Ground state of 5 particles with the Riesz repulsion 1/r² in a 3D harmonic trap

5 identical classical particles move in 3 dimensions, each with the energy U = ρ²/2 at distance ρ from the centre. Each of the 10 pairs adds v = 1/r², with r the straight-line distance. Enclose the lowest energy E₀ over all configurations.

Bounds are rounded outwards (lower ones down, upper ones up). Gaps come from the printed bounds.

The tangent in r² at r = 1.78 gives v ≥ 0.63123 − 0.099614r² (rounded outwards). As Σ_pairs r² ≤ 5 Σρ², each particle is left with U − 0.49807ρ² ≥ 0, and E₀ ≥ 6.312.

The best of 600 numerical descents (point group D3h), with its particles grouped by ρ, and with distances and energies from the unrounded positions:
particles | ρ | nearest r | ΣU | Σv within
5 | 1.12 to 1.17 | 1.622 | 3.259 | 3.259
The total, verified and rounded up, gives E₀ ≤ 6.518.

Let K(x, x′) = Σ_m K_m(ρ, ρ′) P_m(cos γ), with Legendre polynomials of the angle γ at the centre. If each K_m is a positive semidefinite form in a few functions of ρ, then Σ_ij K, with i = j included, is a sum of squares. Subtracting it and sharing the one-body terms among the pairs gives E₀ ≥ 10 min [v − 2K(x, x′) + W(x) + W(x′)] with W = [U − K(x, x)]/4. With functions adapted to the trial configuration above, a semidefinite program picks K at sampled positions, and the minimum is then bounded rigorously on small cells, and far out by the growth of U. Its dual, the relaxed optimum, is a pair distribution that no configuration need have. The table gives its (uncertified) particle count and mean ρ. Gaps are relative to 5a|v′(a)| = 3.81, with a = 1.62 the median nearest distance.
functions for m = 0, 1, … | relaxed optimum | lower bound | gap | seconds
2 1 | 5 at 1.13 | 6.324 | 5.1% | 4.3
3 2 1 | 5 at 1.14 | 6.470 | 1.3% | 5.0
4 2 2 1 | 5 at 1.14 | 6.470 | 1.3% | 5.1
4 3 2 1 1 1 | 5 at 1.14 | 6.473 | 1.2% | 5.2
5 3 3 2 2 1 1 0 1 | 5 at 1.14 | 6.473 | 1.2% | 6.5

A harmonic costs nothing on a thin shell where its own sum vanishes. On the trial's largest row, the unrounded angles give Σ_ij P_m(cos γ) = 0, 0.25, 5.62, 9.77, 2.46, 5.19, 1.66, 9.84 for m = 1 to 8. Of the best kernel's gap of 0.045 (with shares from unrounded values), 41% is the trial's Σ_ij K, led by m = 2 (28%) and m = 5 (13%). Passing from sampled positions to whole cells loses 1%, and the rest is pairs above the minimum.

In all, 6.473 ≤ E₀ ≤ 6.518, a gap of 1.2% against the tangent's 5.4%.